Three different atoms in a one-dimensional trap

Atoms A, B and C of masses 6, 4 and 3 move on a continuous line, each in a harmonic trap with ħ = ω = 1. Pairs repel by gδ(x − x′), with g(AB) = 0.5, g(AC) = 5 and g(BC) = 2. E is the lowest level of even parity of the internal motion, without the centre of mass's ½.

Bounds are rounded outwards (lower ones down, upper ones up). Gaps come from the printed numbers.

In mass-scaled coordinates this is a plane oscillator, where a pair of reduced mass μ makes a δ line of strength γ = g√μ: 0.5√(12/5) = 0.77460 for AB, 5√2 = 7.0711 for AC and 2√(12/7) = 2.6186 for BC. Each ordering fills a wedge of angle φ, with cos²φ = (12/5) × 2/6² = 2/15 (68.58°) for BAC, cos²φ = (12/5) × (12/7)/4² = 9/35 (59.53°) for ABC and cos²φ = 2 × (12/7)/3² = 8/21 (51.89°) for ACB. Free levels are 1, 3, 3, 3, 5, 5, 5, 5, …, and hard cores on all three pairs give 1 + 180°/68.58° in BAC, so 1 ≤ E ≤ 3.625.

In the free state with (0, 0) quanta along and across AB, √π V = 0.77460 + 7.0711 + 2.6186 ≈ 10.464, so first order estimates 1 + 10.464/√π = 6.904, beyond even the hard-core value.

Weinstein weakens each line by letting it act on only n Hermite modes. With G their free resolvent, each negative eigenvalue of 1/γ + G(ε) is a level lifted above ε. Take ε = 2.26 and the mode exp(−x²/2), which leaves 1.76 for the motion across. On one line G = Γ(−0.63)/2Γ(−0.13) = 0.2267. Between lines √π G = Σⱼ C(2j, j) 4⁻ʲ cos²ʲφ/(2j + 1 − ε):
AB and AC: −1/1.26 + (1/15)/0.74 + (1/150)/2.74 + (1/1350)/4.74 + 8.64×10⁻⁵/6.74 + …, so the whole series gives G = −0.3955
AB and BC: −1/1.26 + (9/70)/0.74 + (243/9800)/2.74 + 0.00531/4.74 + 0.00120/6.74 + …, so G = −0.3439
AC and BC: −1/1.26 + (4/21)/0.74 + (8/147)/2.74 + (160/9261)/4.74 + (160/27783)/6.74 + …, so G = −0.2886.
On AB, AC and BC, 1/γ + G = [[1.2910 + 0.2267, −0.3955, −0.3439], [−0.3955, 0.1414 + 0.2267, −0.2886], [−0.3439, −0.2886, 0.3819 + 0.2267]], with eigenvalues −0.0027, 0.797 and 1.70. Of one free level under 2.26, none can stay, so E ≥ 2.26. At 2.31, [[1.565, −0.375, −0.320], [−0.375, 0.415, −0.261], [−0.320, −0.261, 0.656]] lifts zero of one, too few.

Rayleigh–Ritz with polynomials in each wedge's polar coordinates gives upper bounds. Gaps are relative to the shift from 1, about 1.61.
n | trial functions | lower | upper | gap | time
1 | 7 | 2.26 | 2.70 | 27% | 0.11 s
2 | 19 | 2.576 | 2.608 | 2.0% | 0.12 s
4 | 61 | 2.6010 | 2.6060 | 0.31% | 0.15 s
8 | 127 | 2.6047 | 2.6060 | 0.081% | 0.22 s
16 | 271 | 2.60558 | 2.60594 | 0.022% | 0.44 s
32 | 433 | 2.60582 | 2.60594 | 0.0075% | 1.0 s
So 2.60582 ≤ E ≤ 2.60594. Eight modes give 2.209 without AB (whose trial ⟨V⟩ is 0.298), 1.921 without AC (whose trial ⟨V⟩ is 0.087) and 2.127 without BC (whose trial ⟨V⟩ is 0.130).

The same methods enclose the other low levels of this symmetry.
level | free | bounds (lower at n = 8) | all cores hard
second | 3 | [3.582615, 3.582637] | 1 + 180°/59.53° ≈ 4.024 in ABC
third | 3 | [4.009798, 4.009840] | 1 + 180°/51.89° ≈ 4.469 in ACB
fourth | 3 | [4.5035, 4.5072] | 3 + 180°/68.58° ≈ 5.625 in BAC
fifth | 5 | [5.336438, 5.336458] | 3 + 180°/59.53° ≈ 6.024 in ABC
sixth | 5 | [5.545784, 5.545840] | 1 + 360°/68.58° ≈ 6.249 in BAC

Scaling all couplings:
g(AB), g(AC), g(BC) | lower at n = 16 | upper
0.05, 0.5, 0.2 | 1.469910 | 1.469938
0.25, 2.5, 1 | 2.24545 | 2.24575
1, 10, 4 | 2.95557 | 2.95585
5, 50, 20 | 3.487531 | 3.487573